Using the spin of an open shell in a 2-RDM bound: 7 electrons in 6 orbitals of the radical N[CH]S

The radical CH₄NS (SMILES N[CH]S). Bond lengths in Å: N–C 1.39; C–S 1.74; S–H7 1.34. We keep 7 electrons in 6 localized ROHF/6-31G orbitals of the doublet, and freeze the other 26. Filled in the mean field: 1 = σ(C–S), 2 = σ(S–H7), 3 = p(S). Half filled: 4 = π*(N–C). Empty: 5 = σ*(S–H7), 6 = σ*(C–S).

H = Σ h_pq E_pq + ½ Σ (pq|rs)(E_pq E_rs − δ_qr E_ps), where E_pq = a_p†a_q + b_p†b_q, and a and b annihilate up and down electrons. Our bounds are for this finite model, defined by these rounded integrals, with h_pq = h_qp, (pq|rs) = (qp|rs) = (rs|pq) and all others zero. Repulsion integrals under 12 were replaced by their mean field. All energies are in millihartree.
h11 = −3259, h22 = −2999, h33 = −2622, h44 = −2154, h55 = −2237, h66 = −2357, h12 = −167, h13 = 2, h14 = −5, h15 = −57, h16 = 68, h23 = 4, h24 = 11, h25 = −212, h26 = 76, h34 = −10, h45 = −27, h46 = −107, h56 = 36
(11|11) = 618, (11|22) = 358, (11|33) = 398, (11|44) = 421, (11|55) = 351, (11|66) = 534, (22|22) = 601, (22|33) = 383, (22|44) = 246, (22|55) = 538, (22|66) = 341, (33|33) = 455, (33|44) = 271, (33|55) = 374, (33|66) = 376, (44|44) = 510, (44|55) = 243, (44|66) = 414, (55|55) = 525, (55|66) = 336, (66|66) = 512
(12|12) = 16, (13|13) = 30, (14|14) = 31, (15|15) = 15, (16|16) = 127, (23|23) = 26, (25|25) = 139, (26|26) = 16, (34|34) = 21, (35|35) = 19, (36|36) = 19, (46|46) = 27, (56|56) = 15
(11|12) = 22, (11|16) = 50, (11|25) = 63, (11|26) = −28, (11|34) = −20, (11|46) = 17, (11|56) = −15, (22|12) = 19, (22|15) = 29, (22|16) = −61, (22|24) = −23, (22|25) = −48, (22|34) = 28, (22|45) = 19, (22|46) = 22, (22|56) = −15, (33|14) = −16, (33|16) = −62, (33|25) = 72, (33|34) = 35, (33|46) = 22, (44|14) = 36, (44|16) = 104, (44|24) = 12, (44|25) = 21, (44|26) = −19, (44|34) = −53, (44|45) = −23, (55|15) = 20, (55|16) = −59, (55|24) = −19, (55|25) = −55, (55|34) = 26, (55|45) = 20, (55|46) = 21, (66|16) = 57, (66|25) = 61, (66|26) = −19, (66|34) = −16
(12|15) = 13, (12|26) = −13, (12|56) = −12, (13|14) = −12, (13|36) = −18, (13|46) = −12, (14|16) = 20, (14|46) = 16, (15|56) = −13, (16|25) = −24, (16|34) = −37, (16|46) = −18, (23|35) = 19, (24|25) = 12, (25|45) = −12, (26|56) = 13

How cheaply can we narrow the window on the energy E of the lowest doublet, and how much comes from its spin alone? The variational 2-RDM (two-electron reduced density matrix) lower bound, or bootstrap, is a semidefinite program. Its unknowns are the one- and two-body moments (expectation values), and it minimizes ⟨H⟩ under conditions that the true state meets. The moments that it finds, the minimizer, need not be those of any state. They can be taken real, and averaged over spin rotations. For an open shell, averaging over rotations makes the program smaller but the bound weaker. We start with the sum rules ⟨N⟩ = 7, ⟨E_pq N⟩ = 7⟨E_pq⟩ and ⟨S²⟩ = ¾, and with ⟨O†O⟩ ≥ 0 for every O that removes two electrons (the P condition), adds two (Q) or moves one (G). Our plan from the start is to take the state with Sz = S in place of the average over rotations. In the first step we compare that with some cheap conditions, and then we set a target for the gap. At each later step we try further conditions, going on to larger ones, up to a limit, if none gains much. We shortlist them by their results, and from that list keep the cheapest that meets the target, or else the cheapest that gains at least nine tenths as much as the best.

For orbital 1, say, α1 = a1†a1, β1 = b1†b1, α1′ = 1 − α1, n1 = E11, m1 = 2 − n1, q1 = n1 − 1, S1 is its spin, and z1 and s1 project on zero and single occupation. A configuration lists the number of electrons in each orbital. The upper bound comes from a trial state, here the lowest doublet eigenvector, at −12034.194. Its main configurations, with their weights rounded down, are 222100 97.7%, 202120 0.97%, 022102 0.64%, 121201 0.20%, 122101 0.09%, 221200 0.06%. Numbers are computed in floating point unless they are called proved. Proved bounds are rounded outwards. Unproved energies and gains can be off by 1 in their last digit, as we round them so that they add up. Working uses the printed numbers, an expectation value given without working uses the unrounded moments, and a 0 may be a small number rounded.

Step 1. P, Q and G give −12037.282, which leaves a gap of 3.088. We show a few of the moments, rounded, in units of 10⁻⁴. We mostly pick ones that differ a lot from the trial state's, or that a test below depends on.
moment | meaning | trial state | minimizer
z2 | σ(S–H7) empty | 101 | 110
n5n6 | electrons in σ*(S–H7) times electrons in σ*(C–S) | 10 | 122
S1·S4 | spin correlation of σ(C–S) and π*(N–C) | −5 | 0
S2·S4 | spin correlation of σ(S–H7) and π*(N–C) | −1 | 43
S2·S6 | spin correlation of σ(S–H7) and σ*(C–S) | 0 | 4
E61 | an electron from σ(C–S) to σ*(C–S) | 10 | −2
E61E43 | electrons from σ(C–S) to σ*(C–S) and from p(S) to π*(N–C) | 640 | 780
Against the trial state, the minimizer changes the terms of H that move no electrons by +3.95. Among the others, it saves most on moving an electron from σ(C–S) to σ*(C–S) (−1.51), then two electrons from σ(C–S) and p(S) to π*(N–C) and σ*(C–S) (−1.03), then a pair from σ(S–H7) to σ*(C–S) (−0.60).

In this step we search separately for inequalities that involve the total spin, and reserve up to two numbered tests for them, even if other kinds of test promise more. To find the other numbered tests, we scan thousands of simple inequalities and equations at the minimizer, and pick a few that it breaks, favouring short ones with a large estimated gain. For contrast, we sometimes add one that it meets.

(1) Let T = S3 + S4, the spin of p(S) and π*(N–C), and R = S − T. They must couple to spin ½, so T·S = ½(S² + T² − R²) is 0 if T² = 0, and otherwise has these ranges: T² = ¾, −¼ to ¾; T² = 2, −½ to 1. So T² − T·S ≥ 0.
⟨T·R⟩ = ⟨S1·S3 + S2·S3 + S3·S5 + S3·S6 + S1·S4 + S2·S4 + S4·S5 + S4·S6⟩ = −2 + 0 + 0 + 0 + 0 + 43 + (−26) + (−3) = 12
With T·S = T² + T·R, ⟨T² − T·S⟩ = ⟨−T·R⟩ = −12, which is impossible. The trial state gives 9.5. Mixing in 12/21.5 ≈ 56% of the trial state would repair it, so alone it can close at most that much of the gap.

(2) While σ(S–H7) holds one electron, the other orbitals have spin 0 or 1, to make ½ in all. Then S2·S = ½(S² + S2² − (S − S2)²) is ¾ or −¼. So S2·S ≤ ¾ s2.
⟨S2·S⟩ = ⟨¾ s2 + S1·S2 + S2·S3 + S2·S4 + S2·S5 + S2·S6⟩ = ¾(8) + (−8) + 0 + 43 + (−2) + 4 = 43
⟨¾ s2 − S2·S⟩ = ¾(8) − 43 = −37, which is impossible. The trial state gives 8.2. So alone it can close at most 37/45.2 ≈ 82% of the gap.

(3) W = 2 S1·S2 − S2·S4 vanishes unless σ(S–H7) has an unpaired electron. If only orbital 1 has one too, W ≥ −3/2, and if only 4 has, W ≥ −¼. If both have, W is ¼ in the quartet and −¼ ± ½√7 in the doublets. So, rounding down, W ≥ −(13/8) s2.
⟨(13/8) s2 + 2 S1·S2 − S2·S4⟩ = (13/8)(8) + 2(−8) − 43 = −46, which is impossible. The trial state gives 13.4.

Erdahl's T2 condition is ⟨O†O + OO†⟩ ≥ 0 for any sum O of products of a creator followed by two annihilators. The three-body terms cancel. T2′ extends T2 by letting each of its two squares add its own single annihilators, on any of the same orbitals, to O. Braces limit O to some orbitals. Three sets in braces give the orbitals for each of O's three factors. Doublet or quartet limits O to that spin. We can ask that a few orbitals have a positive reduced density matrix, with only the electron numbers and spins that the other orbitals can complete. Its higher moments are new unknowns, shared with any other condition on those orbitals.
A condition's cost is its number of Lagrange multipliers: one for an equation or inequality, and r(r + 1)/2 for each spin block with r rows, which makes 2034 for P, Q and G. Its least eigenvalue is that of its matrix at the current minimizer, in the moments' units, with a row for each distinct product of operators. Its gain is the rise in the bound when we add it and solve again. A density matrix has a row for each allowed state. Higher moments are chosen to make the least eigenvalue as large as possible, even where kept conditions share them.
Instead of averaging over rotations, we can take the member |ψ⟩ of the multiplet with Sz = S. Its up and down moments are then separate unknowns, the sum rules say that N↑ − 4, N↓ − 3 and S₊ = Σ a_p†b_p annihilate it, and each block has one change in Sz instead of one spin.
To search for good orbitals for a type of condition, we estimate the gains of many choices, solve with up to three of the most promising, and list the best. Other candidates may just take the orbitals of a numbered test. In all we solve with 15 conditions, and list 10.
condition | cost | least eigenvalue | gain
(1) alone | 1 | – | 0.022
(2) alone | 1 | – | 0.027
(2) for every choice of orbitals | 6 | – | 0.034
(1) for every choice of orbitals | 15 | – | 0.052
T2′ on {4,5} | 81 | −15 | 0.047
density matrix of {1,2,4} | 104 | −5.3 | 0.082
T2 on {1,2,6}†{1,6}{2,4,6} | 681 | −50 | 0.886
quartet T2 on {1,4,5,6}†{1,4,5,6}{2,4,5,6} | 820 | −30 | 0.985
density matrix of {1,2,4,6} | 846 | −1.7 | 1.697
P, Q and G for Sz = S | 5772 | – | 1.937
Taking Sz = S gains most in this table, but we put a low cap on the others' cost. Adding all of T1 instead, as defined below, would gain 2.110 at a cost of 2695. As planned, we take Sz = S from now on, and the gap falls to 1.151. We set a target of 0.3.

Step 2. The unit is now 10⁻⁵.
moment | meaning | trial state | minimizer
n5n6 | electrons in σ*(S–H7) times electrons in σ*(C–S) | 102 | 851
α4 − β4 | spin density of π*(N–C) | 99496 | 99338
α5 − β5 | spin density of σ*(S–H7) | 14 | 79
S2·S6 | spin correlation of σ(S–H7) and σ*(C–S) | 4 | 61
E61E43 | electrons from σ(C–S) to σ*(C–S) and from p(S) to π*(N–C) | 6403 | 6960

(4) The spin of σ*(C–S) can couple to σ(S–H7) only while that holds one electron, and S2·S6 is −¾ in a singlet and ¼ in a triplet. So S2·S6 ≤ ¼ s2.
⟨¼ s2 − S2·S6⟩ = ¼(113) − 61 ≈ −33, which is impossible. The trial state gives 27.1. So alone it can close at most 33/60.1 ≈ 55% of the gap.

(5) X = q4 + n6 − m1, the electrons in σ(C–S), π*(N–C) and σ*(C–S) less 3, takes integer values, so X² ≥ X.
⟨X⟩ = ⟨q4 + n6 − m1⟩ = 266 + 2011 − 1876 = 401
⟨X²⟩ = ⟨1 + 3 α1′ + 3 β1′ − α4 − β4 − α6 − β6 + 2 α1′β1′ − 2 α1′α4 − 2 β1′α4 − 2 α1′β4 − 2 β1′β4 − 2 α1′α6 − 2 β1′α6 − 2 α1′β6 − 2 β1′β6 + 2 α4β4 + 2 α4α6 + 2 β4α6 + 2 α4β6 + 2 β4β6 + 2 α6β6⟩ = 100000 + 3(904) + 3(972) − 99802 − 464 − 1074 − 936 + 2(727) − 2(873) − 2(835) − 2(203) − 2(249) − 2(894) − 2(824) − 2(687) − 2(910) + 2(328) + 2(912) + 2(252) + 2(836) + 2(176) + 2(785) = 434
⟨½X(X − 1)⟩ = ½(434) − ½(401) = 16.5, so it holds. The trial state gives 87.

(6) In a doublet, the spins of σ(C–S) and σ*(C–S) are correlated equally along every axis, since 3 S1z S6z − S1·S6 has spin 2, which can't couple ½ to ½.
⟨3 S1z S6z − S1·S6⟩ = ⟨−½ α1′α6 + ½ β1′α6 + ½ α1′β6 + a1†b6†b1a6 − ½ β1′β6⟩ = −½(894) + ½(824) + ½(687) + 114 − ½(910) = −32.5, which is impossible.

T1 is like T2, but for products of three annihilators. Spin-resolved P, Q and G count only the part of O|ψ⟩ whose spin equals its Sz = M ≥ 0. With O′ = [S₊, O] and O″ = [S₊, O′], its squared norm is ⟨O†O⟩ − ⟨O′†O′⟩/(2M + 2) + ⟨O″†O″⟩/(2(2M + 2)(2M + 3)). The quadrupole sum rules say that all two-body operators of spin 2 have zero expectation in a doublet.
We solve with 16 conditions, and list 11.
condition | cost | least eigenvalue | gain
(4) alone | 1 | – | 0.005
density matrix of {2,6} | 26 | – | 0.006
T2 on {2,6} | 116 | −43 | 0.003
quadrupole sum rules | 120 | – | 0.175
T2 on {1,2}†{5}{1,2} | 176 | −89 | 0.050
T1 on {1,2,5,6} | 620 | −132 | 0.219
T1 on {1,2,3,5} | 620 | −84 | 0.190
spin-resolved Q | 786 | −32 | 0.016
spin-resolved P | 786 | −44 | 0.028
T2′ on {1,2,6}†{5}{1,2,5} | 912 | −101 | 0.098
spin-resolved G | 3294 | −161 | 0.189
We keep T1 on {1,2,5,6}, and the gap falls to 0.932.

Step 3.
moment | meaning | trial state | minimizer
m1n6 | holes in σ(C–S) times electrons in σ*(C–S) | 3118 | 3258
n5n6 | electrons in σ*(S–H7) times electrons in σ*(C–S) | 102 | 643
α4 − β4 | spin density of π*(N–C) | 99496 | 99346
α5 − β5 | spin density of σ*(S–H7) | 14 | 79
E61E43 | electrons from σ(C–S) to σ*(C–S) and from p(S) to π*(N–C) | 6403 | 6850

(7) In a doublet, the spins of p(S) and π*(N–C) are correlated equally along every axis, since 3 S3z S4z − S3·S4 has spin 2, which can't couple ½ to ½.
⟨3 S3z S4z − S3·S4⟩ = ⟨−½ α3′α4 + ½ β3′α4 + ½ α3′β4 + a3†b4†b3a4 − ½ β3′β4⟩ = −½(85) + ½(338) + ½(17) + 9 − ½(343) = −27.5, which is impossible.

(8) X = β4 + β6 − β1′ takes integer values, so X(X − 1) ≥ 0.
⟨½X(X − 1)⟩ = ⟨β1′ − β1′β4 − β1′β6 + β4β6⟩ = 971 − 234 − 894 + 141 = −16, which is impossible. The trial state gives 18.4. So alone it can close at most 16/34.4 ≈ 47% of the gap.

We solve with 27 conditions, and list 12. From a long list like this one we also drop some at random, but never the best of all.
condition | cost | least eigenvalue | gain
(8) alone | 1 | – | 0.004
(8) for every choice of orbitals | 20 | – | 0.004
quadrupole sum rules | 120 | – | 0.129
T2 on {5,6}†{5}{1,2} | 176 | −19 | 0.006
T1 on {1,2,3,5} | 620 | −50 | 0.095
spin-resolved P | 786 | −30 | 0.015
spin-resolved Q | 786 | −27 | 0.016
T2 on {1,2,4,6}†{1,4}{1,6} | 1796 | −46 | 0.069
T1 on {3,6}{1,2,4}{4,5,6} | 2162 | −78 | 0.151
T1 on {1,2,3,5,6} | 2660 | −62 | 0.328
spin-resolved G | 3294 | −101 | 0.121
T2 on {1,3,6}†{1,3,4}{1,3,4,6} | 4374 | −57 | 0.094
We keep T1 on {1,2,3,5,6}, and the gap falls to 0.604.

Step 4.
moment | meaning | trial state | minimizer
m1n5 | holes in σ(C–S) times electrons in σ*(S–H7) | 164 | 603
n5n6 | electrons in σ*(S–H7) times electrons in σ*(C–S) | 102 | 666
α4 − β4 | spin density of π*(N–C) | 99496 | 99355
α5 − β5 | spin density of σ*(S–H7) | 14 | 67
E61E43 | electrons from σ(C–S) to σ*(C–S) and from p(S) to π*(N–C) | 6403 | 6731
Against the trial state, the minimizer changes the terms of H that move no electrons by +1.33. Among the others, it saves most on moving two electrons from σ(C–S) and p(S) to π*(N–C) and σ*(C–S) (−0.24), then an electron from σ(C–S) to σ(S–H7) (−0.19), then two electrons from σ(C–S) and σ(S–H7) to σ*(S–H7) and σ*(C–S) (−0.17).

(9) In a doublet, the spins of σ(S–H7) and p(S) are correlated equally along every axis, since S2·S3 − 3 S2z S3z has spin 2, which can't couple ½ to ½.
⟨S2·S3 − 3 S2z S3z⟩ = ⟨−½ α2′α3′ + ½ β2′α3′ + ½ α2′β3′ − a2†b3†b2a3 − ½ β2′β3′⟩ = −½(7) + ½(10) + ½(26) − (−1) − ½(61) = −15, which is impossible.

A triangle inequality says that the probabilities of an occupation pattern on three spin orbitals and of its opposite have a nonnegative sum.
We solve with 15 conditions, and list 12.
condition | cost | least eigenvalue | gain
quadrupole sum rules | 120 | – | 0.071
density matrix of {1,4,6} | 218 | – | 0.017
spin-resolved P | 786 | −22 | 0.012
spin-resolved Q | 786 | −25 | 0.014
all triangle inequalities | 880 | 4.2 | 0.000
T2 on {1,4,6} | 1422 | −15 | 0.009
T1 on {1,2,6}{1,3,4}{1,4,6} | 1750 | −52 | 0.096
T1 on {3,6}{1,2,4}{4,5,6} | 2162 | −50 | 0.069
spin-resolved G | 3294 | −75 | 0.074
T2 on {1,3,4,6} | 8432 | −56 | 0.057
all of T1 | 8610 | −89 | 0.403
T2 on {1,2,3,4,6}†{4,6}{1,2,3,4,6} | 14600 | −79 | 0.146
We keep all of T1, and the gap falls to 0.201.

That meets the target. All three spin-resolved conditions and the quadrupole sum rules, in place of our additions, would leave 0.883. Leaving out each addition in turn would lose 0.000, 0.000 and 0.403. So T1 on {1,2,3,5,6}, the costliest that the target can spare, could now be dropped, which would save 2660 and leave a gap of 0.201. For comparison, P, Q and G for Sz = S would leave 0.010 with all of T2′ at a cost of 109632.

For the conditions that we kept, the Lagrange multipliers write H as a constant plus terms with nonnegative expectation values (a sum-of-squares certificate, too long to print). Rounding them and the trial state, checking in exact arithmetic and rounding the result outwards proves −12034.396 ≤ E ≤ −12034.193.
Evaluating the certificate in the trial state shows where the remaining gap is, rounded so as to add up: 0.004 in P, 0.022 in Q, 0.107 in G and 0.068 in all of T1. The other conditions have under 0.001 each.